Ground-state bootstrap of a triangle of double wells with a tail

On the whole of ℝ⁴, with ħ = 1, H = ½(p_x² + p_y² + p_z² + p_w²) + V and
  V = −0.5(x² + y² + z² + w²) + 0.25(x⁴ + y⁴ + z⁴ + w⁴) + 0.5(x²y² + x²z² + y²z² + z²w²).
Bound the ground energy E₀ on both sides.

Bounds, including derived ones, are rounded outwards (lower ones down, upper ones up). Widths, growth factors and percentages come from the printed numbers, and keep two significant digits.

Expanded, V = 0.25x⁴ + 0.5x²y² + 0.5x²z² + 0.25y⁴ + 0.5y²z² + 0.25z⁴ + 0.5z²w² + 0.25w⁴ − 0.5x² − 0.5y² − 0.5z² − 0.5w². The ground state is invariant under w → −w, z → −z, y → −y, x → −x and (x, y) → (y, x). The partial derivatives of V are
  V_x = x³ + xy² + xz² − x
  V_y = x²y + y³ + yz² − y
  V_z = x²z + y²z + z³ + zw² − z
  V_w = z²w + w³ − w
Stationarity, ⟨[H, O]⟩ = 0, gives
  O = xp_x: ⟨p_x²⟩ = ⟨x⁴⟩ + ⟨x²y²⟩ + ⟨x²z²⟩ − ⟨x²⟩
  O = zp_z: ⟨p_z²⟩ = ⟨x²z²⟩ + ⟨y²z²⟩ + ⟨z⁴⟩ + ⟨z²w²⟩ − ⟨z²⟩
  O = wp_w: ⟨p_w²⟩ = ⟨z²w²⟩ + ⟨w⁴⟩ − ⟨w²⟩
So E₀ = ⟨ε⟩, with ε = 0.75x⁴ + 1.5x²y² + 1.5x²z² + 0.75y⁴ + 1.5y²z² + 0.75z⁴ + 1.5z²w² + 0.75w⁴ − x² − y² − z² − w².

Every state has ⟨O†O⟩ ≥ 0, and the ground state also has ⟨O†[H, O]⟩ ≥ 0, as O cannot lower its energy. For O = ∂_x + W, with a polynomial W, these are ⟨P⟩ ≥ 0 and ⟨N⟩ ≥ 0, where
  P = xV_x + W² − W_x, N = ½V_xx − 2WV_x + 0.5|∇W|², and likewise in the other variables.

From below:
  O = ∂_x + 0.8x: P₁ = x⁴ + x²y² + x²z² − 0.36x² − 0.8
  O = ∂_y + 0.8y: P₂ = x²y² + y⁴ + y²z² − 0.36y² − 0.8
  O = ∂_z + z: P₃ = x²z² + y²z² + z⁴ + z²w² − 1
  O = ∂_w + 0.5w: P₄ = z²w² + w⁴ − 0.75w² − 0.5
  ε − 0.5P₁ − 0.5P₂ − 0.5P₃ − 0.5P₄ = 0.25x⁴ + 0.5x²y² + 0.5x²z² + 0.25y⁴ + 0.5y²z² + 0.25z⁴ + 0.5z²w² + 0.25w⁴ − 0.82x² − 0.82y² − z² − 0.625w² + 1.55
This equals 0.46 + 0.14x²z² + 0.14y²z² + 0.18z²w² + vᵀGv, where the positive pivots of G's Gaussian elimination show that it is a sum of squares:
  v = (w², z², x² + y², 1), G = [0.25, 0.16, 0, −0.3125; 0.16, 0.25, 0.18, −0.5; 0, 0.18, 0.25, −0.41; −0.3125, −0.5, −0.41, 1.09], pivots ≈ 0.25, 0.15, 0.030, 0.026
Hence E₀ ≥ 0.46.

From above:
  O = ∂_x + 1.7x: N₅ = −3.4x⁴ − 3.4x²y² − 3.4x²z² + 4.9x² + 0.5y² + 0.5z² + 0.945
  O = ∂_y + 1.7y: N₆ = −3.4x²y² − 3.4y⁴ − 3.4y²z² + 0.5x² + 4.9y² + 0.5z² + 0.945
  O = ∂_z + 1.9z: N₇ = −3.8x²z² − 3.8y²z² − 3.8z⁴ − 3.8z²w² + 0.5x² + 0.5y² + 5.3z² + 0.5w² + 1.305
  O = ∂_w + 1.9w: N₈ = −3.8z²w² − 3.8w⁴ + 0.5z² + 5.3w² + 1.305
  −ε − 0.26N₅ − 0.26N₆ − 0.23N₇ − 0.22N₈ = 0.134x⁴ + 0.268x²y² + 0.258x²z² + 0.134y⁴ + 0.258y²z² + 0.124z⁴ + 0.21z²w² + 0.086w⁴ − 0.519x² − 0.519y² − 0.589z² − 0.281w² − 1.07865
This equals −1.83 + 0.058x²z² + 0.058y²z² + 0.09z²w² + vᵀGv:
  v = (w², z², x² + y², 1), G = [0.086, 0.06, 0, −0.1405; 0.06, 0.124, 0.1, −0.2945; 0, 0.1, 0.134, −0.2595; −0.1405, −0.2945, −0.2595, 0.75135], pivots ≈ 0.086, 0.082, 0.012, 0.018
Hence E₀ ≤ 1.83.

Give weight 1 to x, y, z and w and weight 2 to each momentum. Both conditions, for all O up to a total weight, and stationarity, for products of two such O, form a semidefinite program in the moments. Its least and greatest ⟨H⟩ bound E₀, and its duals are checked exactly. The width between the bounds is relative to the zero-point energy, E₀ − min V ≈ 1.65.

constraints | free moments | lower | upper | width | seconds
⟨V⟩ with position moments only | 10 | −0.5001 | none | — | 0.07
weight 2, without ⟨O†[H, O]⟩ ≥ 0 | 10 | 0.50 | none | — | 0.1
weight 2 (19 operators) | 10 | 0.50 | 1.80 | 0.79 | 0.1
weight 3 (55 operators) | 27 | 1.1359 | 1.28 | 0.087 | 0.5
weight 4 (140 operators) | 60 | 1.145773 | 1.1493 | 0.0021 | 2
weight 5 (316 operators) | 127 | 1.14584624 | 1.1458551 | 5.4×10⁻⁶ | 11
weight 6 (660 operators) | 245 | 1.14584661 | 1.14584670 | 5.5×10⁻⁸ | 130

Trial states give E₀ ≤ 1.168 (Hartree product) and E₀ ≤ 1.14584753 (15 oscillator states a variable). The bootstrap's upper bound passes the first at weight 4.

With constraints left out at weight 4, each bound's distance from the opposite end of the best interval, [1.14584661, 1.14584670], grows by the factor in brackets:

restriction | lower | upper
no product of two momenta | 1.14516 (×9.3) | 1.1497 (×1.1)
no O above weight 2 mixes variables | 0.98 (×2300) | 1.47 (×94)
⟨O†O⟩ only without momenta | 0.68 (×6300) | 1.30 (×45)
⟨O†O⟩ only to weight 3 | 1.1373 (×120) | 1.192 (×13)
no O of weight 4 acts on x or y | 1.1415 (×59) | 1.222 (×22)

The same constraints bound other means. The further columns are uncertified.

mean of | certified at weight 4 | a loose optimum at weight 2, without ⟨O†[H, O]⟩ ≥ 0 | Hartree product state
x² | [0.4819, 0.4849] | 0.63 | 0.47
z² | [0.4078, 0.4110] | 0.48 | 0.40
w² | [0.5626, 0.5693] | 0.97 | 0.56
x²y² | [0.2094, 0.2111] | 0.26 | 0.23
z²w² | [0.2058, 0.2097] | 0 within 10⁻⁴ | 0.22
y²w² | [0.2727, 0.2799] | 0.79 | 0.27
x⁴ | [0.6292, 0.6324] | 0.77 | 0.60
p_x² | [0.5380, 0.5391] | 0.40 | 0.54

The covariance of x² and y² is in [−0.0258, −0.0211], so they are anticorrelated. O = w − 0.05z²w − 0.06w³ has zero mean, ⟨O[H, O]⟩ ≤ 0.3951 and ⟨O²⟩ ≥ 0.4515, so E₁ − E₀ ≤ 0.876 (diagonalization gives 0.862). A Gaussian with variances 0.45, 0.45, 0.39 and 0.52 gives E₀ ≤ 1.2103, above the best upper bound by 3.9% of the zero-point energy.